Weighted clusters for the spin-1 Heisenberg model in a field on the star lattice, J = (1, 0.2), h = 1.5

Spins 1 sit on the infinite star lattice (3.12²). Its 2D cell has six sites (A1 to A6), and A6(0,−1) is A6 shifted by (0,−1) cells. Each cell's nine bonds form two symmetry classes:
class 1, J₁ = 1: A1–A2, A1–A3, A2–A3, A4–A5, A4–A6, A5–A6 (making triangles)
class 2, J₂ = 0.2: A1–A6(0,−1), A2–A4, A3–A5(−1,0) (making dimers)
H = Σ J Sᵢ·Sⱼ − h Σ Sᶻᵢ counts each bond once, with h = 1.5 and ħ = 1. Bound the ground-state energy per site, e.

Bounds are rounded outwards (lower ones down, upper ones up), and a tiny safety margin can shift even round values. Gaps and percentages come from the printed numbers.

Let c₁, c₂ be the means of ⟨S·S⟩ over each class and m that of ⟨Sᶻ⟩ over the sites. Then e = c₁ + 0.1 c₂ − 1.5 m. Let each bond take the field (15/22)|J| from each end. One bond has S·S = −2, −1, 1 at total spin 0, 1, 2, and its lowest levels there are −2, −37/22, −4/11 in class 1; −0.4, −37/110, −4/55 in class 2. Term by term, e ≥ −2 − (1/2) × 0.4 = −2.2000.

Any state bounds e from above. These repeat a unit along the given cell vectors, perhaps with commuting or disjoint gates on top, so that interval arithmetic can evaluate them on the infinite lattice.
optimized unit | repeated by | e ≤
six unentangled spins | (1,0) (0,1) | −0.9308
six spins with 9 commuting gates exp(−iθSᶻSᶻ), one a bond, in local axes | (1,0) (0,1) | −1.1098
two 9-site clusters | (1,1) (1,−2) | −1.1894
one 6-site cluster joined by two 3-site gates | (1,0) (0,1) | −1.1953

For Anderson's cluster bound, spread one cell's total couplings, 6 for c₁, 0.6 for c₂ and −9 for m, over the matching terms in a cluster, to make an operator W. Averaged over its symmetry copies, ⟨W⟩ = 6e in the ground state, so e ≥ λ/6 for its lowest eigenvalue λ. The weights can be tuned, and other terms added with weights that cancel over equivalent places, since neither changes that average. These are five of 18 clusters tried with tuned weights, each the best trade-off of bound and simplicity in its size range, except IV, picked as a weaker contrast:
I, A1 with its three neighbours: A1, A6(0,−1), A2, A3
II, A1 with two of its three neighbours and two further sites: A1, A2, A3, A4, A5(−1,0)
III, a class-1 triangle with its three neighbours: A1, A2, A3, A4, A5(−1,0), A6(0,−1)
IV, a class-2 bond with its four neighbours: A1, A6(0,−1), A2, A3, A4(0,−1), A5(0,−1)
V, A1 with its three neighbours and four further sites: A1, A6(0,−1), A2, A3, A4(0,−1), A5(0,−1), A4, A5(−1,0)

The table has certified lower bounds on e, with the number of free weights in brackets. The gap is from a row's best bound to the best trial state's energy, relative to that energy's magnitude, 1.1953.
cluster | sites | bonds by class | equal weights | tuned weights | added one- and two-site terms | added three-site terms | gap | seconds
I | 4 | 3+1 | −1.4856 | −1.2272 (3) | −1.2229 (11) | −1.2223 (15) | 2.3% | 0.3
II | 5 | 3+2 | −1.6154 | −1.2182 (3) | −1.2131 (16) | −1.2126 (38) | 1.4% | 0.6
III | 6 | 3+3 | −1.7563 | −1.2110 (1) | −1.2109 (3) | none free | 1.3% | 0.6
IV | 6 | 6+1 | −1.2511 | −1.2207 (2) | −1.2157 (8) | −1.2140 (12) | 1.6% | 2
V | 8 | 6+3 | −1.4419 | −1.2079 (8) | −1.2037 (54) | not run | 0.70% | 6
On V, tuned weights close 95% of the gap from −1.4419 and added one- and two-site terms 1.7%.

Number the sites of III from 1 to 6. Each row's terms share its weight evenly.
for | terms | equal weight | mean in a ground state of that W | tuned weight
c₁ | 1–2, 1–3, 2–3 | 6 | −0.994 | 6
c₂ | 1–6, 2–4, 3–5 | 0.6 | −0.122 | 0.6
m | 1, 2, 3 | −4.5 | 0.006 | −8.5
m | 4, 5, 6 | −4.5 | 0.994 | −0.5
Equal weights let m be 0.006 on site 1 but 0.994 on the equivalent site 4. Tuning gives these two terms the weights −2.8 and −0.17, and both means become 0.333 in a mixture of the tuned W's lowest states. For total Sᶻ = 0, 1, 2, 3, 4, W's lowest levels are −7.1788, −7.2373, −7.2658, −7.2503, −7.1755, and no other sector goes below the least of them. With these rounded weights, interval Cholesky factorization proves W ≥ −7.2659, so e ≥ −1.2110.

The best lower bound is the table's entry for V with added one- and two-site terms, whose certificate isn't printed. So −1.2037 ≤ e ≤ −1.1953, which is 0.2645 to 0.2729 below the unentangled state's −0.9308.
uncertified mean | optimum of cluster V | best trial state | difference × coefficient in e
c₁ | −0.6504 | −0.6570 | −0.0066
c₂ | −0.5127 | −0.3838 | 0.0129
m | 0.3346 | 0.3333 | 0.0020
The last column adds up to 0.0083, which differs from cluster V's gap of 0.0084 owing to rounding.

Retuning cluster III, without added terms, at other values of h gives these bounds, beside its uncertified means:
h | e ≥ | c₁ | c₂ | m
0 | −1.0220 | −0.98 | −0.46 | 0.00
0.5 | −1.0273 | −0.96 | −0.56 | 0.03
1 | −1.0739 | −0.80 | −0.86 | 0.19
2 | −1.3916 | −0.50 | −0.63 | 0.41
2.5 | −1.6518 | −0.05 | −0.09 | 0.64
3.5 | −2.4001 | 1.00 | 1.00 | 1.00
Used as a trial state at another h, the original ground state has energy e + (−m)(h − 1.5), which can't be below that row's bound. Since e ≤ −1.1953, h = 2 gives m ≤ (−1.3916 + 1.1953)/(−0.5) ≤ 0.393 and h = 1 gives m ≥ (−1.0739 + 1.1953)/0.5 ≥ 0.242.